Moment hierarchy for the spin-1/2 XYZ model on the doubly decorated CdSO₄ net, J = (1, 1, 1, 1), η = 0.8, Δ = 0.2

Spins 1/2 with Pauli matrices X, Y, Z sit on the infinite CdSO₄ net with two extra sites in a row on every bond. Its 3D cell has ten sites (A1, A2, B1 to B4, C1 to C4), and B2(1,0,0) is B2 shifted by (1,0,0) cells. Each cell's twelve bonds form four symmetry classes:
class 1, J₁ = 1: A1–B1, A1–B2, A2–B3, A2–B4 (making three-site paths)
class 2, J₂ = 1: B1–B2(1,0,0), B3–B4(0,1,0) (making dimers)
class 3, J₃ = 1: A1–C1, A1–C2, A2–C3, A2–C4 (making three-site paths)
class 4, J₄ = 1: C1–C4(0,0,1), C2–C3 (making dimers)
H = Σ J (XᵢXⱼ + η YᵢYⱼ + Δ ZᵢZⱼ) counts each bond once, with η = 0.8 and Δ = 0.2. Bound the ground-state energy per site, e.

Bounds and proved ranges are rounded outwards (lower ends down, upper ends up). Gaps and percentages come from the printed numbers.

Let x₁, x₂, x₃, x₄ be the means of ⟨XX⟩ over each class, y₁, y₂, y₃, y₄ those of ⟨YY⟩ over each class and z₁, z₂, z₃, z₄ those of ⟨ZZ⟩ over each class. Then e = 0.4 x₁ + 0.2 x₂ + 0.4 x₃ + 0.2 x₄ + 0.32 y₁ + 0.16 y₂ + 0.32 y₃ + 0.16 y₄ + 0.08 z₁ + 0.04 z₂ + 0.08 z₃ + 0.04 z₄. One bond splits into blocks with ZZ = −1 and 1, with levels −2, 1.6, 0, 0.4. Term by term, e ≥ −(6/5) × 2 = −2.4000.

Any state bounds e from above. These repeat a unit along the given cell vectors, perhaps with commuting or disjoint gates on top, so that interval arithmetic can evaluate them on the infinite lattice.
optimized unit | repeated by | e ≤
20 unentangled spins | (1,1,0) (1,−1,0) (0,0,1) | −1.2 + 10⁻⁶
20 spins with 24 commuting gates exp(−iθSᶻSᶻ), one a bond, in local axes | (1,1,0) (1,−1,0) (0,0,1) | −1.3800
one 12-site and one 8-site cluster | (1,1,0) (1,−1,0) (0,0,1) | −1.3481
one 12-site and one 8-site cluster joined by three 4-site and two 2-site gates | (1,1,0) (1,−1,0) (0,0,1) | −1.3949

The matrix ⟨P†Q⟩ over any list of operators is positive semidefinite in every state. A ground state averaged over symmetries keeps its energy, so entries can be equated under translations and 16 point operations, and many vanish or coincide by spin symmetries and time reversal. Optimizing over the remaining entries, or moments, is a semidefinite program, whose dual certificate is verified in interval arithmetic. Lists are centred on A1, B1 and C1, with 1 included, and reach is the sum of an operator's sites' distances from the centre, in bonds. For example, with A1, B1, C1, B2 as sites 0 to 3, the matrix's real part includes
P \ Q | X₀ | X₁ | X₂ | iZ₀Y₂ | iZ₀Y₃
X₀ | 1 | x₁ | x₃ | y₃ | y₁
X₁ | x₁ | 1 | ⟨X₁X₂⟩ | 0 | 0
X₂ | x₃ | ⟨X₁X₂⟩ | 1 | −z₃ | 0
iZ₀Y₂ | y₃ | 0 | −z₃ | 1 | ⟨Y₂Y₃⟩
iZ₀Y₃ | y₁ | 0 | 0 | ⟨Y₂Y₃⟩ | 1

rung | operators added (how many at each centre) | moments | e ≥ | relative gap to −1.3949 | seconds
1 | X, Y, Z to reach 1 (15+9+9); H's own bond strings to reach 1 (12+6+6) | 27 | −1.5644 | 12% | <0.1
2 | X, Y, Z to reach 3 (39+39+39); H's own bond strings to reach 5 (36+36+36) | 426 | −1.5644 | 12% | <0.1
3 | other Pauli strings on bonds to reach 3 (48+36+36) | 570 | −1.4661 | 5.1% | 0.1
4 | products of spins two steps apart to reach 2 (90+45+45) | 1197 | −1.4490 | 3.9% | 0.6
5 | three-spin products to reach 2 (162+27+27) | 1269 | −1.4390 | 3.2% | 0.8
6 | X, Y, Z to reach 4 (75+57+57); H's own bond strings to reach 7 (72+54+54); other Pauli strings on bonds to reach 5 (72+72+72); three-spin products to reach 5 (270+216+216) | 4251 | −1.4185 | 1.7% | 13
Three-spin products live on connected triples.

Starting from rung 5's −1.4390, each group of operators is either dropped or extended by one shell, and the extensions' gains were used to choose rung 6:
operators | e ≥ if dropped | next reach (how many) | moments | e ≥ if extended
X, Y, Z | −1.4463 | 4 (75+57+57) | 1914 | −1.4325
H's own bond strings | −1.4396 | 7 (72+54+54) | 1866 | −1.4342
other Pauli strings on bonds | −1.4448 | 5 (72+72+72) | 1764 | −1.4287
products of spins two steps apart | −1.4443 | 4 (126+126+126) | 2472 | −1.4335
three-spin products | −1.4490 | 3 (270+135+135) | 1626 | −1.4296
Dropping three-spin products costs most, 0.01 or 23% of that rung's gap. Of the extensions that were run, that of other Pauli strings on bonds gains most, 0.0103 or 23% of that rung's gap.

Rung 6 raises the −2.4000 found by hand to −1.4185, with a separate certificate that isn't printed. So −1.4185 ≤ e ≤ −1.3949, which is 0.1949 to 0.2185 below the unentangled state's −1.2. Diagonalizing 10 sites with periods (1,0,0) (0,1,0) (0,0,1) gives an uncertified −1.1805, which the upper bound rules out for the infinite lattice. Minimizing and maximizing a mean under rung 5 and e ≤ −1.3949 bounds it too.
symmetry-averaged mean | rung 6, uncertified | best trial state | proved range
x₁ | −0.728 | −0.804 | −0.922 to −0.368
x₂ | −0.894 | −0.933 | −0.995 to −0.575
x₃ | −0.728 | −0.804 | not run
x₄ | −0.894 | −0.935 | not run
y₁ | −0.336 | −0.254 | not run
y₂ | −0.572 | −0.471 | not run
y₃ | −0.336 | −0.244 | not run
y₄ | −0.572 | −0.456 | not run
z₁ | −0.246 | −0.216 | not run
z₂ | −0.517 | −0.453 | not run
z₃ | −0.246 | −0.219 | not run
z₄ | −0.517 | −0.449 | −0.836 to −0.161
XX on A1–C3 (2 steps) | 0.653 | not run | 0.227 to 0.890
XX on A1–B1(−1,0,0) (2 steps) | 0.653 | not run | 0.227 to 0.890
XX on A1–A2 (3 steps) | −0.648 | not run | −0.935 to −0.003
XX on A1–A1(1,0,0) (3 steps) | −0.648 | not run | not run
XX on A1–B3 (4 steps) | 0.637 | not run | not run

At other values of Δ, rung 5 and a state with commuting gates, its repeating unit and angles chosen afresh for each row, give these bounds, beside some of the rung's uncertified means:
Δ | e ≥ | e ≤ | relative gap | z₁ | z₂ | z₃ | z₄ | XX on A1–C3
−0.4 | −1.2436 | −1.2314 | 0.99% | −0.13 | −0.26 | −0.13 | −0.26 | 0.90
−0.2 | −1.2933 | −1.2691 | 1.9% | −0.17 | −0.38 | −0.17 | −0.38 | 0.81
0 | −1.3591 | −1.3193 | 3.0% | −0.22 | −0.48 | −0.22 | −0.48 | 0.71
0.4 | −1.5317 | −1.4493 | 5.7% | −0.30 | −0.63 | −0.30 | −0.63 | 0.54
0.6 | −1.6368 | −1.5254 | 7.3% | −0.35 | −0.69 | −0.35 | −0.69 | 0.46
1 | −1.8866 | −1.6928 | 11% | −0.48 | −0.79 | −0.48 | −0.79 | 0.31